A particle in a convex pentagon

The vertices are A(4, 0), B(9, 3), C(6, 9), D(1, 6) and E(0, 1). Bound the lowest eigenvalue λ of the continuum −∇² with hard walls.

Bounds are rounded outwards (lower ones down, upper ones up), and mean energies are rounded up. Gaps and errors come from the printed bounds.

Each side has a linear function d that vanishes on it, and a point's distance from it is d/|∇d|.

side | function | length | value at (4, 4) | length/distance
AB | d₁ = 5y + 12 − 3x | √34 | 20 | 17/10
BC | d₂ = 21 − 2x − y | 3√5 | 9 | 5/3
CD | d₃ = 3x + 27 − 5y | √34 | 19 | 34/19
DE | d₄ = 5x + 1 − y | √26 | 17 | 26/17
EA | d₅ = x + 4y − 4 | √17 | 16 | 17/16

The area is S = 49.5, the perimeter P = 27.592, and the last column adds up to Q = 7.7481. As d₁ + d₃ = 39, the inradius is R ≤ 39/(√34 + √34) ≤ 3.345. With j = 2.4048255… the first zero of J₀, the classical inequalities for convex regions give:

name | inequality | bound
Hersch | λ ≥ (π/2R)² | 0.2205
Makai | λ ≥ (πP/4S)² | 0.1916
Faber–Krahn | λ ≥ πj²/S | 0.3670
Pólya–Szegő | λ ≤ j²Q/2S | 0.4527
Pólya | λ ≤ (πP/2S)² | 0.7667

Next, |∇ψ|² = (1/5)(∂xψ − 2∂yψ)² + (1/5)(2∂xψ + ∂yψ)². The longest chords in these directions are 3×(1, −2) (between D and A) and 4×(2, 1) (between E and (8, 5)). On a chord t×v, the squared derivative along v costs at least π²/t², so λ ≥ π²(1/45 + 1/80) ≥ 0.3426.

Barta's bound is the infimum of −∇²φ/φ for a positive φ. With φ = d₁^0.6 d₂^0.9 d₃^0.5 d₄^0.6 d₅^0.5 that ratio is

8.16/d₁² + 0.45/d₂² + 8.5/d₃² + 6.24/d₄² + 4.25/d₅² − 1.08/(d₁d₂) + 20.4/(d₁d₃) + 14.4/(d₁d₄) − 10.2/(d₁d₅) + 0.9/(d₂d₃) + 9.72/(d₂d₄) + 5.4/(d₂d₅) − 12/(d₃d₄) + 8.5/(d₃d₅) − 0.6/(d₄d₅).

Exact Bernstein coefficients on 13 triangles show it to be at least 0.237. At (4.4, 3.9), where d = (18.3, 8.3, 20.7, 19.1, 16), it is 0.2381. This bound is below Faber–Krahn's.

Crouzeix–Raviart elements prove λ₂ ≥ 0.887, so Temple's bound is mean − variance/(0.887 − mean). The trial states are d₁d₂d₃d₄d₅ times a polynomial. The mean energy and variance below belong to the polynomial that is best for Temple, and Rayleigh's upper bound has its own.

degree | terms | mean | variance | Temple | Rayleigh | gap/Rayleigh | time
0 | 1 | 0.4225 | 0.043944 | 0.3278 | 0.4225 | 22% | 4 ms
1 | 3 | 0.4024 | 0.0250 | 0.3508 | 0.4015 | 13% | 5 ms
2 | 6 | 0.4389 | 0.0336 | 0.3639 | 0.4007 | 9.2% | 6 ms
4 | 15 | 0.5308 | 0.051224 | 0.3869 | 0.3980 | 2.8% | 10 ms
6 | 28 | 0.5240 | 0.0488 | 0.3895 | 0.3975 | 2.0% | 20 ms
8 | 45 | 0.51503 | 0.04625 | 0.3906 | 0.39734 | 1.7% | 30 ms

Lehmann–Goerisch with 451 quintic finite-element functions gives 0.3972089 ≤ λ ≤ 0.3972100. Measured from the latter, Temple's error at degree 8 is about 51 times Rayleigh's. At A, with 135.0°, ψ grows as r^1.33, but these polynomials as r².